Two-dimensional H₂⁺ at a bond length of 1.5, odd in z: finding a lower bound with a short, complete proof

An electron moves in the xz plane around two fixed nuclei on the z axis: A, of charge 1, at z = −0.75, and B, of charge 1, at z = 0.75. Its distances are a from A and b from B. E is the lowest level that is odd in z. In atomic units, without the constant Coulomb energy between A and B,
  H = −∇²/2 + V, with V = −1/a − 1/b.
A large variational calculation gives E ≈ −2.31016 (computed), and the continuum for this symmetry starts at 0. The task is to prove a lower bound without a basis set.

Use the elliptic coordinates λ = 2(a + b)/3 and μ = 2(a − b)/3, and let p = λ² − μ², so that λ ≥ 1, −1 ≤ μ ≤ 1 and V = −8λ/(3p). The lowest state is unique and has no nodes beyond those that its symmetry forces, so it is χ times a function of λ and μ that is even in μ, where χ = z. As ∇²χ = 0, ∇²(χf) = χΔf, where Δf = ∇²f + 2∇χ·∇f/χ. Then
  |∇λ|² = 16(λ² − 1)/(9p), |∇μ|² = 16(1 − μ²)/(9p), ∇λ·∇μ = 0, Δλ = 16λ/(3p) − 32/(9λp), Δμ = 32/(9μp) − 16μ/(3p).

The local energy of φ = χ exp(−S) is
  W = Hφ/φ = V + ΔS/2 − |∇S|²/2.
For any state ψ of this form, integration by parts gives ⟨ψ|H − W|ψ⟩ = ∫|∇ψ − ψ∇φ/φ|²/2 ≥ 0, so E ≥ inf W (Barta's inequality). Here S must be finite inside the region. It may have cusps, but no kink across a line, which would add a delta function to W. To be checked by hand, the proof must be short, so allow at most 15 terms in the numerator of W minus a constant, as one fraction in λ and μ. Limits are for ε → 0⁺. Proved bounds are rounded outwards.

A beam search adds simple terms to S one at a time, within that limit, with constants sized from the variational calculation. At each step it keeps up to three forms of S, judged by their gap to the computed E and the length of the numerator, and in all it tries about 80. The steps below retrace the winning form, and show in hindsight that all but the last fall short of the final bound. Each new term is compared with others that are picked afterwards, from those that do clearly worse, or from the best few of those that are too long for the search.

Start with S = αλ, for which
  W = −16α/(9λp) − 8α²(λ² − 1)/(9p) + 8(α − 1)λ/(3p).
A search over simple configurations finds a few that bound inf W from above.
  At λ = 1, μ = 1 − ε (at B), εW tends to C₁ = 4α/9 − 4/3, which must not be negative.
  At λ = 1/ε + 1, μ = 1 (far away, on the axis, on the side of B), W tends to W₁ = −8α²/9.
So inf W ≤ W₁ + 9C₁ = −8α²/9 + 4α − 12 = −15/2 − (4α − 9)²/18. Whatever the coefficients, that is at most −7.5.

Some candidates for a term βf, with all the coefficients optimized (computed):
  f | terms in the numerator | best β | inf W
  μ⁶ | 9 | −0.13 | −4.9
  μ²/(1 + μ²) | 21 | −0.97 | −5.6
  μ⁴ | 8 | −0.22 | −4.5
  1/(3 + μ) + 1/(3 − μ) | 21 | −5.1 | −4.0
  μ² | 6 | −0.47 | −3.9
Another candidate within the limit, μ²/λ, does better at this step. But the winning form has f = μ², for which Δf = 32(3 − 4μ²)/(9p), so that S = αλ + βμ² and
  W = −16α/(9λp) + 16β(1 − μ²)/(9p) + 32β/(9p) − 8α²(λ² − 1)/(9p) + 8(α − 1)λ/(3p) − 16βμ²/(3p) − 32β²μ²(1 − μ²)/(9p).
A search over simple configurations finds a few that bound inf W from above.
  At λ = 1 + ε, μ = 1 (at B), εW tends to C₁ = 4α/9 − 8β/9 − 4/3, which must not be negative.
  At λ = 1/ε + 1, μ = 0.5 (far away, on the side of B), W tends to W₁ = −8α²/9.
  At λ = 1, μ = 0 (between A and B, in the midplane), W is W₂ = 8α/9 + 16β/3 − 8/3.
So inf W ≤ W₁/2 + W₂/2 + 3C₁ = −4α²/9 + 16α/9 − 16/3 = −32/9 − 4(α − 2)²/9. Whatever the coefficients, that is at most −3.5.

Some candidates for a term γf, with all the coefficients optimized (computed):
  f | terms in the numerator | best γ | inf W
  λμ² | 11 | no gain (meaning under about 1% of what is left to gain)
  ln(1 + λ² − μ²) | 22 | 0.40 | −2.94
  ln(3 + λ + μ) + ln(3 + λ − μ) | 24 | 4.1 | −2.52
  ln(λ) | 7 | 0.88 | −2.34
  μ²/λ | 11 | −0.68 | −2.87
The winning form has f = ln(λ), for which Δf = 16(2 − 1/λ²)/(9p), so that S = αλ + βμ² + γ ln(λ) and
  W = −8γ(λ² − 1)/(9λ²p) − 16γ/(9λ²p) − 16α/(9λp) + 16β(1 − μ²)/(9p) + 8(4β + 3γ)/(9p) + 8(α − 1)λ/(3p) − 16βμ²/(3p) − 32β²μ²(1 − μ²)/(9p) − 8(γ/λ + α)²(λ² − 1)/(9p).

Some candidates for a term δf, with all the coefficients optimized (computed):
  f | terms in the numerator | best δ | inf W
  1/λ² | 10 | −0.015 | −2.339
  λ² | 9 | no gain
  ln(λ² + μ²) | 19 | −0.046 | −2.337
  μ²/(1 + μ²) | 27 | −0.047 | −2.330
  μ⁴ | 9 | 0.015 | −2.318
The winning form has f = μ⁴, for which Δf = 64(5μ² − 6μ⁴)/(9p), so that S = αλ + βμ² + γ ln(λ) + δμ⁴.
The optimum has α ≈ 1.52, β ≈ −0.330, γ ≈ 0.878 and δ ≈ 0.0147. To leave room to round the coefficients, aim for E ≥ −2.319. No short proof of that is found, nor of E ≥ −2.32, so settle for E ≥ −2.325.

Round the coefficients to fractions one at a time, optimizing the rest again. Repeat with larger denominators, and keep the shortest proof found. With S = 1.52λ − 0.33μ² + 0.88 ln(λ) + 0.014μ⁴,
  p(V + 2.325) = 93λ²/40 − 8λ/3 − 93μ²/40
  pΔS/2 = −176/(225λ²) − 608/(225λ) + 352/225 + 304λ/75 − 44/25 + 584μ²/225 − 112μ⁴/375
  p|∇S|²/2 = 8(0.88/λ + 1.52)²(λ² − 1)/9 + 8(1 − μ²)(7μ³/125 − 33μ/50)²/9
The variables separate, as p(W + 2.325) = F + G with
  F = −176/(1875λ²) − 608/(1875λ) + 3296/1125 − 5576λ/5625 + 12209λ²/45000
  G = −44/25 + 487μ²/1800 − 112μ⁴/375 − 8(1 − μ²)(7μ³/125 − 33μ/50)²/9
Numerically, F is lowest near λ = 1.00, at 1.7917, and G near μ = 0.80, at −1.7890. As p > 0, it is enough to prove F ≥ 1.79 and G ≥ −1.79.
Clearing the denominators of F,
  N = 45000λ²(F − 1.79) = −4224 − 14592λ + 51290λ² − 44608λ³ + 12209λ⁴
Put λ = 1 + v, with v ≥ 0. Then
  N = 75 + 3000v − 9280v² + 4228v³ + 12209v⁴
Rounding each coefficient down gives N ≥ 75Q, where
  Q = 1 + 40v − 124v² + 56v³ + 160v⁴
    Its terms come closest to cancelling near v = 0.47, so try simple squares, including some that are small there, and choose among them by linear programming:
    = 36v(1 − 2v)² + 4v²(5 − 11v)²/5 + 1 + 4v + 316v⁴/5
Clearing the denominators of G,
  M = 1125000(1.79 + G) = 33750 − 131225μ² + 173520μ⁴ − 77056μ⁶ + 3136μ⁸
Using the symmetry, take 0 ≤ μ ≤ 1. Then
  M = 30(1 − μ²)(2 − 3μ²)²(274 + 5μ⁴) + 2(1 − μ⁶)(338 + 7μ²) + 194 + 281μ² + 300μ⁴ + 1350μ¹⁰
In the final forms, every term is a product of squares and of factors that are nonnegative in the allowed ranges, so W ≥ −2.325 everywhere, and E ≥ −2.325.